Weighted cluster bounds for the t–Jz model on the two-leg ladder with flux π at n = 2/3

Spin-½ electrons move on an infinite one-dimensional lattice with sites A and B in each cell, and the operators c are projected so that no site is doubly occupied. Each cell's bonds, with the far end's cell offset in brackets, are of two types:
  α: A–A(1), with t = 1, Jz = 1; B–B(1), with t = −1, Jz = 1
  β (rungs): A–B, with t = 1.5, Jz = 2.25
Each site has three bonds.

  H = Σ_bonds [−t T_ij + Jz(Sᶻ_i Sᶻ_j − (1/4) n_i n_j)],

with T_ij = Σ_σ (c†_iσ c_jσ + h.c.), n_i = n_i↑ + n_i↓ and S_i the spin at i. There are n = 2/3 electrons per site, or 4/3 per cell, with any magnetization, and e is the ground-state energy per site. How well do clusters of 2 to 10 sites bound e from below?

Bounds are rounded outwards (lower ones down, upper ones up), and a tiny safety margin can shift even round values. Unless stated otherwise, gaps and percentages come from the printed numbers.

Single bonds. Sharing each site's terms equally among its bonds writes H − μ Σ n_i, with μ = 1.5, as a sum of two-site operators h.
  α, 2 per cell: h = −T_12 + Sᶻ_1 Sᶻ_2 − 0.25 n_1 n_2 − 0.5(n_1 + n_2). With N = 0 to 2 electrons the lowest levels are 0, −1.5 and −1.5.
  β, 1 per cell: h = −1.5 T_12 + 2.25 Sᶻ_1 Sᶻ_2 − 0.5625 n_1 n_2 − 0.5(n_1 + n_2). The levels are 0, −2 and −2.125.
A cell has ⟨Σ n_i⟩ = 4/3, so e ≥ [2 × (−1.5) − 2.125 + 1.5 × 4/3]/2 = −1.5625.

Upper bounds come from trial states. Uncorrelated sites, filled at random, have energy −17/72. A Fermi sea with one fixed spin direction on each site in a quadrupled cell (a net spin of 0.23 per site, densities that differ by up to 0.43 on equivalent sites) gives e ≤ −0.9715. Matrix-product states of bond dimension 16, 40 and 100 give e ≤ −1.1329, −1.1372 and −1.1380. A gap is the distance from a lower bound to −1.1380, relative to the energy −17/72 + 1.1380 ≈ 0.9019 gained over the uncorrelated sites.

Anderson's clusters. Averaging a ground state over the lattice's symmetries keeps its energy and gives equivalent terms equal means. All sites are equivalent. Symmetries may change signs of c, so within a type a hopping on a bond of opposite t counts with a minus sign. So if a cluster operator h has the same total coefficient, for each type of term, as one cell of H − μ Σ n_i, then 2e − (4/3)μ = ⟨h⟩, which is at least the lowest level λ of h over all sectors of particle number and Sᶻ. Each bound has its own best μ, and a cluster's means refer to a mixture of the lowest states of h with the right density. The table gives the lower bound on e when each total is shared equally, and when the shares are optimized. Sites are named by position, so B1 is site B of cell 1.
row | sites | shape | bonds | largest sector | equal weights | optimized | gap | seconds
(a) | A0 B0 A1 | path | 1α 1β | 6 | −1.5494 | −1.5209 | 42% | <0.1
(b) | A0 B0 A1 B1 | 4-ring | 2α 2β | 12 | −1.2825 | −1.2825 | 16% | <0.1
(c) | A0 A1 B1 A2 | star | 2α 1β | 12 | −1.3425 | −1.3345 | 22% | <0.1
(d) | A0 B0 A1 B1 A2 | 4-ring, one dangling site | 3α 2β | 30 | −1.2774 | −1.2556 | 13% | 0.3
(e) | A0 B0 A1 B1 A2 B2 | two 4-rings | 4α 3β | 90 | −1.2545 | −1.2278 | 10% | 0.3
(f) | A0 B0 A1 B1 A2 B2 A3 | two 4-rings, one dangling site | 5α 3β | 210 | −1.2218 | −1.2017 | 7.1% | 0.9
(g) | A0 B0 A1 B1 A2 B2 A3 B3 | three 4-rings | 6α 4β | 560 | −1.1945 | −1.1763 | 4.2% | 2
(h) | A0 B0 A1 B1 A2 B2 A3 B3 A4 | three 4-rings, one dangling site | 7α 4β | 1680 | −1.2102 | −1.1721 | 3.8% | 11
(i) | A0 B0 A1 B1 A2 B2 A3 B3 A4 B4 | four 4-rings | 8α 5β | 4200 | −1.1861 | −1.1602 | 2.5% | 19
With equal weights (h) loses to some smaller cluster. Optimized, (g) with 8 sites beats every equal-weight row.

Number the sites as listed, from 1. Row (a) has bonds α 13, β 12. Its optimized weights, at μ = 0, round to
  h = −2 T_13 − 1.5 T_12 + 2 Sᶻ_1 Sᶻ_3 + 2.25 Sᶻ_1 Sᶻ_2 − 0.5 n_1 n_3 − 0.5625 n_1 n_2 − 0.46 n_1 + 0.54 n_2 − 0.08 n_3.
With 0, 1, 2, … electrons the lowest levels are about 0.00, −2.69, −3.042, −2.13. The proved minimum gives e ≥ −3.0417/2 ≥ −1.5209.

Row (d) has bonds α 13 24 35, β 12 34. Its optimized weights, at μ = 0.58, round to
  h = −0.85 T_13 + 0.55 T_24 − 0.6 T_35 − 0.63 T_12 − 0.87 T_34 + 1.02 Sᶻ_1 Sᶻ_3 + 0.66 Sᶻ_2 Sᶻ_4 + 0.32 Sᶻ_3 Sᶻ_5 + 0.92 Sᶻ_1 Sᶻ_2 + 1.33 Sᶻ_3 Sᶻ_4 + 0.05 n_1 n_3 + 0.21 n_2 n_4 − 0.76 n_3 n_5 − 0.15 n_1 n_2 − 0.4125 n_3 n_4 − 0.5 n_1 − 0.51 n_2 − 0.05 n_3 − 0.4 n_4 + 0.3 n_5.
The levels are about 0.00, −1.58, −3.05, −3.285, −3.283, −3.285. The proved minimum gives e ≥ [−3.2851 + 0.58 × 4/3]/2 ≥ −1.2559. A separate certificate, not shown, has less rounded coefficients, and its own minimum over all particle numbers gives −1.2556.

Row (e) has bonds α 13 24 35 46, β 12 34 56. Its optimized weights, at μ = 0.06, round to
  h = −(T_13 + T_35)/2 + (T_24 + T_46)/2 − 0.9(T_12 + T_56)/2 − 0.6 T_34 + (Sᶻ_1 Sᶻ_3 + Sᶻ_3 Sᶻ_5)/2 + (Sᶻ_2 Sᶻ_4 + Sᶻ_4 Sᶻ_6)/2 + 1.22(Sᶻ_1 Sᶻ_2 + Sᶻ_5 Sᶻ_6)/2 + 1.03 Sᶻ_3 Sᶻ_4 − 0.25(n_1 n_3 + n_3 n_5)/2 − 0.25(n_2 n_4 + n_4 n_6)/2 − 0.61(n_1 n_2 + n_5 n_6)/2 + 0.0475 n_3 n_4 + 0.28(n_1 + n_5)/2 + 0.28(n_2 + n_6)/2 − 0.34 n_3 − 0.34 n_4.
The levels are about 0.00, −1.22, −2.13, −2.513, −2.536, −2.35, −2.25. The proved minimum gives e ≥ [−2.5359 + 0.06 × 4/3]/2 ≥ −1.2280. A separate certificate with less rounded coefficients gives −1.2278.

Row (g) has bonds α 13 24 35 46 57 68, β 12 34 56 78. In its certificate, at μ = 0.07, h is the sum over rows of the coefficient times the average of the operators.
operators | equal share | mean at equal shares (uncertified) | optimized coefficient, rounded
T_ij on α bonds, total −2:
  T_13, T_57 | 1/3 | 0.49 | −0.56
  −T_24, −T_68 | 1/3 | 0.49 | −0.56
  T_35 | 1/6 | 0.49 | −0.44
  −T_46 | 1/6 | 0.49 | −0.44
T_ij on β bonds, total −1.5:
  T_12, T_78 | 1/2 | 0.54 | −0.32
  T_34, T_56 | 1/2 | 0.43 | −1.18
Sᶻ_i Sᶻ_j on α bonds, total 2:
  Sᶻ_1 Sᶻ_3, Sᶻ_5 Sᶻ_7 | 1/3 | −0.07 | 0.46
  Sᶻ_2 Sᶻ_4, Sᶻ_6 Sᶻ_8 | 1/3 | −0.07 | 0.46
  Sᶻ_3 Sᶻ_5 | 1/6 | −0.06 | 0.54
  Sᶻ_4 Sᶻ_6 | 1/6 | −0.06 | 0.54
n_i n_j on α bonds, total −0.5:
  n_1 n_3, n_5 n_7 | 1/3 | 0.39 | −0.21
  n_2 n_4, n_6 n_8 | 1/3 | 0.39 | −0.22
  n_3 n_5 | 1/6 | 0.38 | −0.04
  n_4 n_6 | 1/6 | 0.38 | −0.03
Sᶻ_i Sᶻ_j on β bonds, total 2.25:
  Sᶻ_1 Sᶻ_2, Sᶻ_7 Sᶻ_8 | 1/2 | −0.08 | 0.54
  Sᶻ_3 Sᶻ_4, Sᶻ_5 Sᶻ_6 | 1/2 | −0.04 | 1.71
n_i n_j on β bonds, total −0.5625:
  n_1 n_2, n_7 n_8 | 1/2 | 0.40 | −0.1125
  n_3 n_4, n_5 n_6 | 1/2 | 0.40 | −0.45
n_i, total −0.14:
  n_1, n_7 | 1/4 | 0.68 | 0.05
  n_2, n_8 | 1/4 | 0.68 | 0.05
  n_3, n_5 | 1/4 | 0.66 | −0.11
  n_4, n_6 | 1/4 | 0.66 | −0.13
The levels are about 0.00, −0.88, −1.88, −2.13, −2.436, −2.446, −2.447, −2.32, −2.27. The proved minimum gives e ≥ [−2.4474 + 0.07 × 4/3]/2 ≥ −1.1771. A separate certificate with less rounded coefficients gives −1.1763. Equal weights let ⟨T_12⟩ exceed ⟨T_34⟩ by 0.11, and the optimum brings both to about 0.49.

Reweighting (g) gains 0.0182, or 32% of its gap at equal weights. By the unrounded bounds of separate runs, reweighting only Sᶻ_i Sᶻ_j gives 16% of that gain, only T_ij gives 9%, only n_i n_j gives 5% and only n_i gives 1%. Reweighting all but Sᶻ_i Sᶻ_j gives 64%, all but T_ij gives 50%, all but n_i n_j gives 99% and all but n_i gives over 99%.

The gap 0.0383 of (g) splits among the terms of H by the difference of their uncertified means (each T as on the first bond of its type):
term | coefficient per site | mean in the bound | in the best trial state | part of the gap
T_ij on α bonds | −1 | 0.4669 | 0.4217 | 0.0452
T_ij on β bonds | −0.75 | 0.4927 | 0.4790 | 0.0103
Sᶻ_i Sᶻ_j on α bonds | 1 | −0.0557 | −0.0610 | −0.0053
n_i n_j on α bonds | −0.25 | 0.3975 | 0.4069 | −0.0024
Sᶻ_i Sᶻ_j on β bonds | 1.125 | −0.0651 | −0.0723 | −0.0081
n_i n_j on β bonds | −9/32 | 0.3969 | 0.4018 | −0.0014

Result: −1.1602 ≤ e ≤ −1.1380, a gap of 2.5%. The lower bound comes from row (i), by a separate certificate that is not shown. The best mean-field energy found, −0.9715, is too high by 0.1665 to 0.1887.